Is the CCSD density matrix that of any state? FSC⁺ with C–S–F at 135°, (8e, 8o)

The model geometry is Cs, with these bond lengths in Å: C–S 1.67; S–F 1.61. Angle: F–S–C 83°. From there the angle C–S–F is set to 135°. H is the Coulomb Hamiltonian of 8 electrons in the 8 natural orbitals of a ¹A′ CASSCF/def2-SVP solution, with 11 inner orbitals (9 a′, 2 a″) kept full. This finite model is defined by its integrals in double precision, and its lower bounds say nothing about the continuum.

Orbitals (Cs labels; main atomic weights):
1 (a′): σ(C–S); S 3p 42%, C 2s 27%
2 (a′): σ(S–F); S 3p 47%, F 2p 38%
3 (a″): π(C–S); S 3p 62%, C 2p 35%
4 (a′): on C; C 2s 51%, C 2p 29%
5 (a″): π*(C–S); C 2p 64%, S 3p 34%
6 (a′): σ*(C–S, S–F); C 2p 54%, F 2p 17%
7 (a′): in-plane π*(C–S); C 2p 55%, S 3p 30%
8 (a′): σ*(C–S, S–F); S 3p 45%, C 2p 23%, non-valence 12%

The determinant Φ with occupations |22220000⟩ lies at −533.9929 hartree. E is H's lowest singlet eigenvalue, in millihartree (mEh) from there, and −E will be called the correlation energy. Which positivity conditions do the CCSD moments break, and does that take the CCSD energy below E?

Energy bounds are rounded outwards (lower ones down, upper ones up), and the Hartree–Fock, MP2, CCSD and CCSD(T) energies towards E. The bounds' gaps, and the percentages that follow, come from the printed numbers.

⟨H⟩ is linear in the one- and two-electron density matrices (the moments), so its minimum under conditions that every state obeys is a lower bound, here certified in interval arithmetic. The minimizing moments are called the optimum. With annihilators a, occupations n = a†a and their total N, ⟨B†B⟩ ≥ 0 for any linear combination B of monomials aa (D), a†a† (Q) or a†a (G). For aaa (T1) or a†aa (T2), the three-electron terms cancel in ⟨B†B + BB†⟩ ≥ 0. The moments are spin-invariant, and obey the sum rules ⟨X(N − 8)⟩ = ⟨XS_z⟩ = 0 for X = 1 or a†a.

Full CI (924 ¹A′ functions) gives a state Ψ with the leading weights |22220000⟩ 0.861, |22022000⟩ 0.025, |22200200⟩ 0.024, |22111100⟩ 0.0084, |21121010⟩ 0.0078, |12210110⟩ 0.0054. Ψ proves E ≤ −145.650 and is numerically exact, so a lower bound's gap to that is its own slack. MP2, CCSD (iterated from the CISD amplitudes) and CCSD(T) are floating-point values for the same H, on the restricted Hartree–Fock solution that Φ relaxes to. Its HOMO–LUMO gap is 0.48 hartree. In mEh from Φ, it lies at −6.549, MP2 at −104.537, CCSD at −140.378 and CCSD(T) at −144.478.

The CCSD moments are symmetrized matrix elements between its left (Λ) and right states. They obey the sum rules and give its energy, but since the two states differ, squares need not be positive. Like the optima, they are uncertified. In this selection, n with no arrow counts both spins, and S is an orbital's spin.
rounded mean of | Ψ | CCSD | DQG+T1+T2 | DQG
n₁ | 1.962 | 1.964 | 1.960 | 1.950
n₂ | 1.949 | 1.953 | 1.947 | 1.931
n₃ | 1.908 | 1.924 | 1.903 | 1.865
n₄ | 1.886 | 1.897 | 1.881 | 1.847
n₅ | 0.106 | 0.089 | 0.109 | 0.132
n₆ | 0.101 | 0.091 | 0.106 | 0.158
n₇ | 0.062 | 0.057 | 0.066 | 0.081
n₈ | 0.027 | 0.026 | 0.028 | 0.035
a†₅↑a†₅↓a₃↓a₃↑ | −0.162 | −0.151 | −0.162 | −0.172
a†₆↑a†₆↓a₄↓a₄↑ | −0.154 | −0.146 | −0.157 | −0.165
a†₅↑a†₅↓a₄↓a₄↑ | −0.066 | −0.065 | −0.066 | −0.092
S₃·S₅ | −0.018 | −0.016 | −0.017 | −0.018
S₆·S₈ | −0.008 | −0.008 | −0.008 | −0.010

An eigenvalue is the least value of a condition's mean square over B with coefficients of norm 1. For the CCSD moments:
condition | eigenvalue | its operator B
D | −0.00036 | 0.59 a₅↓a₅↑ − 0.57 a₆↓a₆↑ − 0.26 a₇↓a₆↑ + 0.26 a₇↑a₆↓ + 0.25 a₈↓a₆↑ + …
Q | −0.00048 | 0.91 a†₃↑a†₃↓ − 0.31 a†₄↑a†₄↓ + 0.12 a†₅↑a†₅↓ − 0.12 a†₁↑a†₄↓ + 0.12 a†₁↓a†₄↑ + …
G | −0.00037 | 0.85 a†₃↑a₅↓ − 0.36 a†₄↑a₆↓ − 0.19 a†₁↑a₆↓ + 0.19 a†₂↑a₇↓ − 0.16 a†₂↑a₆↓ + …
T1 | −0.00002 | 0.49 a₆↓a₆↑a₂↑ + 0.32 a₆↓a₆↑a₁↑ − 0.26 a₈↓a₈↑a₁↑ − 0.25 a₆↓a₆↑a₄↑ − 0.24 a₈↓a₈↑a₂↑ + …
T2 | −0.00059 | 0.41 n₆↑a₄↑ + 0.28 n₆↓a₄↑ + 0.23 n₇↑a₄↑ + 0.22 n₈↑a₄↑ − 0.20 n₄↓a₄↑ + …

CCSD violates D, for example on orbitals 3 [π(C–S)], 4 [on C], 5 [π*(C–S)] and 6 [σ*(C–S, S–F)]. Take B₁ = a₄↑a₃↑ and B₂ = a₆↑a₅↑.
rounded mean of | Ψ | CCSD
B₁†B₁ = n₃↑n₄↑ | 0.901176 | 0.911480
B₂†B₂ = n₅↑n₆↑ | 0.003569 | 0.000499
B₁†B₂ = a†₃↑a†₄↑a₆↑a₅↑ | −0.023420 | −0.021861
In the last column the cross term's size exceeds the Cauchy–Schwarz limit √(0.911480×0.000499) = 0.021327. For B = B₁ + 37B₂, ⟨B†B⟩ = 0.911480 + 1369×0.000499 − 74×0.021861 = −0.023103, against 4.054057 in Ψ.

CCSD violates Q, for example on orbitals 1 [σ(C–S)], 3 [π(C–S)] and 5 [π*(C–S)]. Take B₁ = a†₅↑a†₅↓, B₂ = a†₃↑a†₃↓ and B₃ = a†₁↑a†₁↓.
rounded mean of | Ψ | CCSD
B₁†B₁ = (1−n₅↑)(1−n₅↓) = 1 − n₅↑ − n₅↓ + n₅↑n₅↓ | 0.93169 | 0.94204
B₂†B₂ = (1−n₃↑)(1−n₃↓) = 1 − n₃↑ − n₃↓ + n₃↑n₃↓ | 0.03067 | 0.02459
B₃†B₃ = (1−n₁↑)(1−n₁↓) = 1 − n₁↑ − n₁↓ + n₁↑n₁↓ | 0.00595 | 0.00555
B₁†B₂ = a₅↓a₅↑a†₃↑a†₃↓ = a†₃↑a†₃↓a₅↓a₅↑ | −0.16152 | −0.15088
B₁†B₃ = a₅↓a₅↑a†₁↑a†₁↓ = a†₁↑a†₁↓a₅↓a₅↑ | −0.02194 | −0.02211
B₂†B₃ = a₃↓a₃↑a†₁↑a†₁↓ = a†₁↑a†₁↓a₃↓a₃↑ | 0.00530 | 0.00526
For B = 2B₁ + 13B₂ − 4B₃, the last column gives ⟨B†B⟩ = 4×0.94204 + 169×0.02459 + 16×0.00555 − 52×0.15088 + 16×0.02211 − 104×0.00526 = −0.02637, against 0.40599 in Ψ.

CCSD violates G, for example on orbitals 3 [π(C–S)], 4 [on C], 5 [π*(C–S)] and 6 [σ*(C–S, S–F)]. Take B₁ = a†₆↑a₃↓, B₂ = a†₅↑a₄↓ and B₃ = a†₃↑a₆↓.
rounded mean of | Ψ | CCSD
B₁†B₁ = n₃↓(1−n₆↑) = n₃↓ − n₃↓n₆↑ | 0.90926 | 0.91905
B₂†B₂ = n₄↓(1−n₅↑) = n₄↓ − n₄↓n₅↑ | 0.90306 | 0.91316
B₃†B₃ = (1−n₃↑)n₆↓ = n₆↓ − n₃↑n₆↓ | 0.00601 | 0.00285
B₁†B₂ = a†₃↓a₆↑a†₅↑a₄↓ = −a†₃↓a†₅↑a₆↑a₄↓ | 0.00487 | 0.00466
B₁†B₃ = a†₃↓a₆↑a†₃↑a₆↓ = −a†₃↑a†₃↓a₆↓a₆↑ | 0.01832 | 0.01850
B₂†B₃ = a†₄↓a₅↑a†₃↑a₆↓ = −a†₃↑a†₄↓a₆↓a₅↑ | 0.05346 | 0.04837
For B = B₁ + 3B₂ − 52B₃, the last column gives ⟨B†B⟩ = 0.91905 + 9×0.91316 + 2704×0.00285 + 6×0.00466 − 104×0.01850 − 312×0.04837 = −0.14359, against 6.73226 in Ψ.

The lower bounds L are:
conditions | L | gap over −E | seconds
DQ | −1712.768 | 1076% | 0.2
DQG | −173.888 | 19% | 0.2
DQG+T1 | −157.964 | 8.5% | 0.6
DQG+T1+T2 | −147.299 | 1.1% | 4.5
Each comes with an identity ⟨H⟩ − L = a sum of squares, which holds for any moments that obey the sum rules. Split by condition, the certificates found give, in mEh:
certificate | moments | D | Q | G | T1 | T2 | rounding | ⟨H⟩ − L
DQ | Ψ | 682.019 | 885.098 | – | – | – | 0.001 | 1567.118
DQ | CCSD | 683.528 | 888.862 | – | – | – | 0.000 | 1572.390
DQG | Ψ | 3.144 | 4.370 | 20.723 | – | – | 0.001 | 28.238
DQG | CCSD | 3.197 | 4.506 | 25.808 | – | – | −0.001 | 33.510
DQG+T1 | Ψ | 0.480 | 0.678 | 5.150 | 6.004 | – | 0.002 | 12.314
DQG+T1 | CCSD | 0.614 | 0.861 | 9.984 | 6.127 | – | 0.000 | 17.586
DQG+T1+T2 | Ψ | 0.031 | 0.060 | 0.352 | 0.005 | 1.199 | 0.002 | 1.649
DQG+T1+T2 | CCSD | 0.083 | 0.123 | 1.627 | 0.004 | 5.085 | −0.001 | 6.921

CCSD is at least 5.272 mEh above E (about 3.6% of −E), although no state has its moments. CCSD(T) is at least 1.172 mEh above E (about 0.80% of −E). MP2 is at least 41.113 mEh above E (about 28% of −E).